Grand potential of free fermions on the NbO net at T = 1/2

The infinite NbO net has sites A, B and C in each cell (r₁,r₂,r₃). The bonds are A–B, A–B(−1,−1,0), A–C, A–C(−1,0,−1), B–C(0,1,0), B–C(0,0,−1) and their translates, where a bare letter means cell 0. Spinless fermions hop with the one-particle matrix h, whose elements are −1 on every bond, with site energies −1 measured from the chemical potential. With Boltzmann's constant 1, bound W = −1/2 − T ln 2 − Ω, where Ω is the grand potential per site.

Bounds are rounded outwards (lower ones down, upper ones up), and the gaps between them come from the printed numbers.

Over h's eigenvalues ε, Ω = ⟨ε⟩/2 − T⟨ln 2cosh(ε/2T)⟩. So W is the mean of g(x) = (1/2) ln cosh(√x) over the spectrum of x = h². As a sum of T ln(1 + x/ν²) over Matsubara frequencies ν, g has derivatives of alternating sign. The largest absolute row sum of h is 5, so x ≤ 25.

Summing the squares in a row of hᵏ gives the diagonal of h²ᵏ.
h²: 5×1² = 5; h⁴: 5² + 4×2² + 12×1² = 53; h⁶: 13² + 4×10² + 12×3² + 8×2² + 20×1² = 729; h⁸: 53² + 4×32² + 8×18² + 4×16² + 8×8² + 22×4² + 16×3² + 4×2² + 28×1² = 11573.

For k = 0, 1, …, the moments mₖ = ⟨xᵏ⟩ begin 1, 5, 53, 729, 11573, 202225, 3779273, 74094389. The means of (25 − x)xᵏ begin 20, 72, 596, 6652, 87100, 1276352.

A Gauss, Radau or Lobatto rule replaces the spectrum by a few weighted nodes with the same moments up to order K, fixing none, one or both ends of x's range as nodes. The others are the roots of a polynomial that is orthogonal under the weight which vanishes at those ends. The rule integrates a Hermite interpolant of g, whose remainder has one sign, so rules with a node at 0 give lower bounds and the others upper bounds.
K = 1: Lobatto gives (4/5) g(0) + (1/5) g(25), so W ≥ 0.430.
   Gauss gives g(5), so W ≤ 0.778.
K = 2: Radau gives (28/53) g(0) + (25/53) g(53/5), so W ≥ 0.604.
   Radau gives (100/107) g(18/5) + (7/107) g(25) ≈ 0.573 + 0.141, so W ≤ 0.714.
K = 3: Lobatto gives 0.4521 g(0) + 0.5201 g(149/18) + (209/7525) g(25) ≈ 0 + 0.5688 + 0.0598, so W ≥ 0.628.
   Gauss, from the roots of 7x² − 116x + 209, gives 0.7638 g((58 − √1901)/7) + 0.23624 g((58 + √1901)/7) ≈ 0.3041 + 0.3682, so W ≤ 0.673.
K = 4: Radau, from the roots of x² − 23x + 98, gives (18/49) g(0) + 0.51074 g((23 − √137)/2) + 0.1219 g((23 + √137)/2) ≈ 0 + 0.4321 + 0.2117, so W ≥ 0.643.
   Radau, from the roots of 421x² − 5633x + 7733, gives 0.6830 g(1.553) + 0.3025 g(11.83) + 0.01447 g(25) ≈ 0.2160 + 0.4155 + 0.0312, so W ≤ 0.663.
K = 5: Lobatto, from the roots of 7733x² − 144163x + 478906, gives 0.3180 g(0) + 0.4866343 g(4.325668) + 0.18620703 g(14.316903) + 0.009162953 g(25) ≈ 0 + 0.3411718 + 0.2877958 + 0.0197320, so W ≥ 0.6486.
   Gauss, from the roots of 209x³ − 6263x² + 44610x − 43472, gives 0.601145 g(1.15437) + 0.3371 g(9.176) + 0.061764 g(19.636) ≈ 0.14775 + 0.39413 + 0.11544, so W ≤ 0.6574.
K = 6: Radau, from the roots of 391248x³ − 13702667x² + 129011533x − 275256022, gives 0.2587 g(0) + 0.4517 g(3.017) + 0.24892 g(11.216) + 0.04066 g(20.79) ≈ 0 + 0.2426 + 0.3307 + 0.0786, so W ≥ 0.6519.
   Radau, from the roots of 951813x³ − 24537452x² + 149839423x − 124778857, gives 0.55916 g(0.98581) + 0.337103 g(7.84711) + 0.098102 g(16.947) + 0.005639 g(25) ≈ 0.11976 + 0.35595 + 0.16794 + 0.01214, so W ≤ 0.6558.

Gaps are relative to the last row's midpoint, W ≈ 0.654, and some odd K are skipped.
K | W ≥ | W ≤ | gap/W
6 | 0.6519 | 0.6558 | 0.60%
7 | 0.6530 | 0.6549 | 0.29%
8 | 0.65358 | 0.65446 | 0.13%
10 | 0.65391 | 0.65413 | 0.034%
12 | 0.653990 | 0.654043 | 0.0081%
14 | 0.654008 | 0.654022 | 0.0021%
These rules and 14 exact moments took 0.3 s. The high-temperature series begins 5/4 − 53/24 + 81/10 − 196741/5040 ≈ −31.89, with growing terms. At K = 8, knowing only x ≤ 50 gives W ≤ 0.65469, and having no ceiling W ≤ 0.65485, which multiply the gap by 1.3 and 1.4.

Now reverse the hopping's sign on the B–C(0,0,−1) bonds.
h²: 5×1² = 5; h⁴: 5² + 4×2² + 12×1² = 53; h⁶: 13² + 4×10² + 12×3² + 20×1² = 697.
The moments become 1, 5, 53, 697, 9909, 147505, …, first differing at m₃. With the same K for both models, it takes K = 8 to prove that this lowers Ω, by W ≥ 0.65514 against the old bound, W ≤ 0.65446.